Delsarte–Yudin bounds for 17 pure states on ℂP³ with the image-screened repulsion 1/r − 1/√(r² + 0.16)

N = 17 pure states of a system with 4 levels act as classical particles. Unit vectors x and y have the distance r = √(1 − |⟨x,y⟩|²). The energy E sums 1/r − 1/√(r² + 0.16) over all 136 pairs, and E₀ is its minimum.

Bounds are rounded outwards (lower ones down, upper ones up). Gaps come from the printed bounds.

Write 1/r − 1/√(r² + 0.16) as f(t), with t = |⟨x,y⟩|². The zonal polynomials of ℂP³ are P₁ = (4t − 1)/3, P₂ = (15t² − 10t + 1)/6, P₃ = (56t³ − 63t² + 18t − 1)/10, P₄ = (210t⁴ − 336t³ + 168t² − 28t + 1)/15, … By the addition theorem, each structure factor S_k = 1 + (2/17) Σ_pairs P_k(t) is a sum of squares. For h = Σ c_k P_k,
E = 144.5 c₀ − 8.5 h(1) + Σ_pairs (f − h) + 8.5 Σ_(k≥1) c_k S_k,
so E₀ ≥ 144.5 c₀ − 8.5 h(1) if h ≤ f and c₁, c₂, … ≥ 0.

Where should h touch f? The uniform moments are ⟨t^j⟩ = 1/4, 1/10, 1/20, … If S₁ to S_m vanished, a particle's 16 partners would have Σ t^j = 17⟨t^j⟩ − 1 = 13/4, 7/10, −3/20, … up to j = m. Rule m, the Gauss or Radau quadrature for these sums, puts w partners at each root t of a polynomial. As f's derivatives are nonnegative, its Hermite interpolant there is an h ≤ f. Each has c_k ≥ 0, and proves E₀ ≥ 8.5 Σ w f. The last column is the rule's own 1 + Σ w P_(m+1)(t), which no real configuration can make negative. All entries are calculated from the unrounded t and w.
m | polynomial | t (w) | f(t) | lower bound | S_(m+1)
1 | 64t − 13 | 0.203 (16) | 0.09794 | 13.3195 | −0.10
2 | t(65t − 14) | 0 (0.91), 0.215 (15.09) | 0.07152, 0.1000 | 13.3851 | 1.7
At m = 3, 15t² + 110t − 23 has a root outside (0, 1). Rule 2 has S₄ = 0.92, S₅ = 0.76, S₆ = 1.3, S₇ = 0.90, S₈ = 0.97, and nothing negative up to k = 14, so by duality those degrees add nothing.

For an explicit h of degree 2, round the nodes to 0, 0.2, 0.2 (doubled where h is tangent). Calculated unrounded and shown to 6 decimals, f's divided differences are
order 0: 0.071523, 0.097413, 0.097413
order 1: 0.12945, 0.167198
order 2: 0.188741
h = 0.071523 + 0.12945t + 0.188741t(t − 0.2)
= 0.071523 + 0.091702t + 0.188741t²
= 0.113323 + 0.163147 P₁ + 0.075496 P₂.
Here f − h = t(t − 0.2)² f⁽³⁾(ξ)/6 ≥ 0, h(1) = 0.351966 and E₀ ≥ 13.383.

The best of 1000 numerical descents has, numerically, 2 kinds of site (13 + 4). Its pairs lie at t = 0 (×6), 3/16 (×78), 1/4 (×52), where f = 0.07152, 0.09536, 0.1064. Its verified energy gives 13.3851 ≤ E₀ ≤ 13.4009. Random positions average 17.383, so the correlation energy (the amount that the upper bound saves) is 3.982. Relative to the correlation energy, the gap is 2.0% at degree 1 and 0.40% at 2.

Of the remaining gap of 0.0158, Σ (f − h) supplies 47.1% (all shares are uncertified, and from unrounded values). Here the trial's pairs are assigned to the relaxed optimum's nearest shell in t:
r | partners, relaxed | partners, trial | share of gap
0.886 | 15.1 | 15.29 | 47.1%
1.000 | 0.91 | 0.71 | under 0.1%
The S_k supply 52.9%. Forbidding P_k at degree 2 adds the last column to the relative gap. A 0 means zero within the solvers' tolerance.
k | c_k | relaxed S_k | trial S_k | share of gap | loss
1 | 0.166 | 0 | 0 | 0% | 92%
2 | 0.0787 | 0 | 0.012 | 52.9% | 1.6%

No slack term can exceed the gap, so a ground state has every r ≥ 0.71 (by interval bounds on the last f − h; the trial's least is 0.866) and S₁ ≤ 0.0158/(8.5c₁) ≤ 0.012.